Barta and Temple with polynomials for a linear-plus-quadratic potential in a ball

(a) A particle in the unit ball, with ψ = 0 on the boundary, has H = −∇² + V with V = −2r − 4r² (ħ²/2m = 1). E₀ is its lowest energy with angular momentum ℓ = 2. Enclose E₀.
(b) As in (a), with V = −2r − 8r².

Bounds are rounded outwards (lower ones down, upper ones up), the second level without V is rounded down, and energy variances are rounded up. Gaps and percentages come from the rounded numbers as printed.

(a) Writing ψ = r²Yf(r), with Y a spherical harmonic, makes f a radial function in 7 dimensions, with ∇²f = f″ + 6f′/r and weight r⁶.

If f > 0 inside, Barta's inequality gives E₀ ≥ inf U, where U = Hf/f.

For f = (1 − r)(1 − 3r/4) = 1 − 7r/4 + 3r²/4, Hf = 21/(2r) − 21/2 − 2r − r²/2 + 11r³/2 − 3r⁴, and
  r(4 − 3r)(U − 225/8) = 42 − 225r/2 + 611r²/8 − 10r³ + 12r⁴ = r(r − 3/4)²(8 + 12r) + (4563/56)(r − 28/39)² + r²/7 ≥ 0
so E₀ ≥ 225/8 = 28.125.

Without V the second level of this sector is j² > 82, with j the second zero of the Bessel function of order 5/2. As
  V + 6 = 6 − 2r − 4r² = (1 − r)(6 + 4r) ≥ 0
H's second level is E₁ ≥ 82 − 6 = 76 = ρ. If E₁ ≥ ρ, then (H − E₀)(H − ρ) ≥ 0, so a state of mean energy η < ρ and variance σ² gives Temple's bounds η − σ²/(ρ − η) ≤ E₀ ≤ η.

For f = 1 − 4r/3 + r³/3, (H − 30)f = 8/r − 30 + 30r − 4r²/3 − 14r³/3 − 2r⁴/3 − 4r⁵/3. Averaging over the normalized measure, ⟨rⁿ⟩ = 7/(n + 7). Then
  ‖f‖² = ⟨1 − 8r/3 + 16r²/9 + 2r³/3 − 8r⁴/9 + r⁶/9⟩ = 1 − 7/3 + 112/81 + 7/15 − 56/99 + 7/117 = 592/57915
  (f, (H − 30)f) = ⟨8/r − 122/3 + 70r − 116r²/3 − 116r³/9 + 140r⁴/9 − 8r⁵/9 + 2r⁶/9 − 2r⁷/9 − 4r⁸/9⟩ = 28/3 − 122/3 + 245/4 − 812/27 − 406/45 + 980/99 − 14/27 + 14/117 − 1/9 − 28/135 = 17/8580
  ‖(H − 30)f‖² = ⟨64/r² − 480/r + 1380 − 5464r/3 + 2716r²/3 + 568r³/3 − 2336r⁴/9 + 472r⁵/9 − 508r⁶/9 + 88r⁷/9 + 116r⁸/9 + 16r⁹/9 + 16r¹⁰/9⟩ = 448/5 − 560 + 1380 − 4781/3 + 19012/27 + 1988/15 − 16352/99 + 826/27 − 3556/117 + 44/9 + 812/135 + 7/9 + 112/153 = 1226/21879
so η = 30 + (17/8580)/(592/57915) = 71499/2368 and σ² = (1226/21879)/(592/57915) − (459/2368)² < 5.45. Thus E₀ ≥ 71499/2368 − 5.45/(76 − 71499/2368) > 30.074.

So 30.074 ≤ E₀ ≤ 30.194, a gap of 0.36% of the kinetic energy (33.2). Numerically (uncertified) E₀ ≈ 30.1487. On the same scale the lower bounds 28.125 and 30.074 miss it by 6.1% and 0.23%, and the upper by 0.14%.

(b) For f = (1 − r)(1 − 2r/3) = 1 − 5r/3 + 2r²/3, Hf = 10/r − 28/3 − 2r − 14r²/3 + 12r³ − 16r⁴/3, and
  r(1 − r)(3 − 2r)(U − 76/3) = 30 − 104r + 362r²/3 − 194r³/3 + 36r⁴ − 16r⁵ = (r − 2/3)²[(1 − r)(118/3 + 4r/3 + 16r²) + 676/51] + (5000/459)(r − 39/50)² ≥ 0
so E₀ ≥ 76/3 > 25.333.

For f = (1 − r)(1 − r/3 − r²/3) = 1 − 4r/3 + r³/3, Hf = 8/r − 10r − 16r²/3 + 32r³/3 − 2r⁴/3 − 8r⁵/3, and
  r(3 − r − r²)(U − 80/3) = 24 − 56r + 62r²/3 + 14r³/3 + 10r⁴ + 8r⁵ = (r − 2/3)²(527/12 + 86r/3 + 62r²/3 + 8r³) + (625/108)(r − 22/25)² ≥ 0
so E₀ ≥ 80/3 > 26.666.

As
  V + 10 = 10 − 2r − 8r² = (1 − r)(10 + 8r) ≥ 0
H's second level is E₁ ≥ 82 − 10 = 72 = ρ.

For f = 1 − r/2 − 3r²/2 + r³, (H − 28)f = 3/r − 7 − 12r + 35r² − 21r³ + 10r⁴ − 8r⁵. Averaging over the normalized measure, ⟨rⁿ⟩ = 7/(n + 7). Then
  ‖f‖² = ⟨1 − r − 11r²/4 + 7r³/2 + 5r⁴/4 − 3r⁵ + r⁶⟩ = 1 − 7/8 − 77/36 + 49/20 + 35/44 − 7/4 + 7/13 = 1031/51480
  (f, (H − 28)f) = ⟨3/r − 17/2 − 13r + 109r²/2 − 55r³/2 − 44r⁴ + 107r⁵/2 − 32r⁶ + 22r⁷ − 8r⁸⟩ = 7/2 − 17/2 − 91/8 + 763/18 − 77/4 − 28 + 749/24 − 224/13 + 11 − 56/15 = 19/2340
  ‖(H − 28)f‖² = ⟨9/r² − 42/r − 23 + 378r − 472r² − 486r³ + 1541r⁴ − 1598r⁵ + 1333r⁶ − 980r⁷ + 436r⁸ − 160r⁹ + 64r¹⁰⟩ = 63/5 − 49 − 23 + 1323/4 − 3304/9 − 1701/5 + 10787/11 − 5593/6 + 9331/13 − 490 + 3052/15 − 70 + 448/17 = 42631/437580
so η = 28 + (19/2340)/(1031/51480) = 29286/1031 and σ² = (42631/437580)/(1031/51480) − (418/1031)² < 4.71. Thus E₀ ≥ 29286/1031 − 4.71/(72 − 29286/1031) > 28.297.

So 28.297 ≤ E₀ ≤ 28.406, a gap of 0.33% of the kinetic energy (33.3). Numerically (uncertified) E₀ ≈ 28.3573. On the same scale the lower bounds 25.333, 26.666 and 28.297 miss it by 9.1%, 5.1% and 0.18%, and the upper by 0.15%.